Young-diagram inequalities for an SU(4) strip with two sites, two hexagons and one octagon per cell

For each n ∈ ℤ, the sites aₙ and bₙ have four states (colours), P swaps two sites, and

H = Σₙ [P(aₙ, bₙ) + P(aₙ, bₙ₊₁) + 2 P(bₙ, aₙ₊₂)].

Bound the ground-state energy per cell, e, in exact rationals.

Bounds are rounded outwards (lower ones down, upper ones up), but values after ≈ are rounded to the nearest. The gap and percentages come from the printed bounds.

Averaged over n, let x = ⟨P(aₙ, bₙ)⟩, y = ⟨P(aₙ, bₙ₊₁)⟩ and z = ⟨P(bₙ, aₙ₊₂)⟩, so that e = x + y + 2z. A block here is two groups of sites, with one coupling inside each and one between them. The sum P(A) of all swaps in a group equals Σ(column − row) over the boxes of its Young diagram, which has at most four rows and is written by row lengths. The swaps across are P(A; B) = P(A ∪ B) − P(A) − P(B), and α⊗β → γ gives the diagrams of A, B and A ∪ B. A block's lowest level, averaged over its images under the lattice's symmetries, is a linear inequality on the means, and a linear program combines these.

Single bonds give x ≥ −1, y ≥ −1 and z ≥ −1, so e ≥ −1 − 1 − 2 = −4. Such blocks of three, four, five or six gain nothing in x, y and z alone.

Bring in the uncoupled p = ⟨P(aₙ, aₙ₊₁) + P(bₙ, bₙ₊₁)⟩/2, which must cancel in the end:
- 2P(b₁, b₂; a₁) − P(b₁, b₂) is least for [11]⊗[1] → [111], at 2(−3 + 1) − (−1) = −3, tied with [2]⊗[1] → [21], so 2x + 2y − p ≥ −3.
- P(b₁, a₂, b₃, a₄; b₂, a₃) is least for [211]⊗[2] → [2211], at −5 + 2 − 1 = −4, tied with [22]⊗[11] → [2211], [22]⊗[2] → [222] and [31]⊗[11] → [3111], so x + z + 2p ≥ −2.
Then e = (2/5)(2x + 2y − p) + (1/5)(x + z + 2p) + (1/5)y + (9/5)z ≥ −6/5 − 2/5 − 1/5 − 9/5 = −18/5 = −3.6. An optimal point is x = −3/5, y = −1, z = −1, p = −1/5.

Bring in the uncoupled q = ⟨P(aₙ, aₙ₊₂) + P(bₙ, bₙ₊₂)⟩/2 and r = ⟨P(aₙ, aₙ₊₃) + P(bₙ, bₙ₊₃)⟩/2, which must cancel in the end:
- P(a₁, b₁, a₂, a₄; b₂, a₃) is least for [211]⊗[2] → [2211], at −5 + 2 − 1 = −4, tied with [22]⊗[11] → [2211], [22]⊗[2] → [222] and [31]⊗[11] → [3111], so x + y + 2z + 3p + q ≥ −4.
- 3P(a₁, a₂, a₄; b₂) − P(a₁, a₂, a₄) is least for [111]⊗[1] → [1111], at 3(−6 + 3) − (−3) = −6, tied with [21]⊗[1] → [211] and [3]⊗[1] → [31], so 3x + 3y + 3z − p − q − r ≥ −6.
- P(a₁, a₄) is ±1, so r ≥ −1.
Then e = (1/8)(x + y + 2z + 3p + q) + (1/8)(3x + 3y + 3z − p − q − r) + (1/4)(2x + 2y − p) + (11/8)z + (1/8)r ≥ −1/2 − 3/4 − 3/4 − 11/8 − 1/8 = −7/2 = −3.5. An optimal point is x = −1/2, y = −1, z = −1, p = 0, q = −1/2, r = −1.

All two-group blocks of up to six among seven consecutive sites (ordered a₁, b₁, a₂, …), with 9 unknowns, give e ≥ −383/111 ≈ −3.4505 from 8 inequalities, a separate certificate that is not printed. The uncoupled p, q and r were picked with hindsight, by trying subsets of the means in this program's certificate.

From above, take products of antisymmetrized blocks. A swap is −1 inside one, and between blocks its mean is the chance of equal colours. Periods of 1, 2, 3 and 4 cells were searched.
- Single sites, repeated every cell: give colour 1 to a₁ and colour 2 to b₁. Then x = 0, y = 0 and z = 0, so e ≤ 0.
- Pairs, repeated every four cells: antisymmetrize b₁a₃ in colours {1, 2}, b₂a₄ in colours {1, 2}, b₃a₅ in colours {3, 4} and b₄a₆ in colours {3, 4}. Then x = 0, y = (2×0 + 2×1/2)/4 = 1/4 and z = −1, so e ≤ −7/4 = −1.75.
- Up to four sites, repeated every four cells: antisymmetrize b₁a₃b₃a₅ in a singlet and b₂a₄b₄a₆ in a singlet. Then x = (2×1/4 − 2×1)/4 = −3/8, y = 1/4 and z = −1, so e ≤ −17/8 = −2.125.

Numerically, weighted clusters of 8 sites certify e ≥ −3.183 (1 s), and a matrix-product state of bond dimension 32 certifies e ≤ −2.316 (10 s). The gap between the rational bounds −383/111 (from all two-group blocks) and −17/8 is 1.33, about 40% of the best upper bound's depth below the infinite-temperature energy of 1.

The matrix-product state has x = −0.561, y = −0.120, z = −0.818, p = 0.211, q = −0.145 and r = 0.236 (uncertified).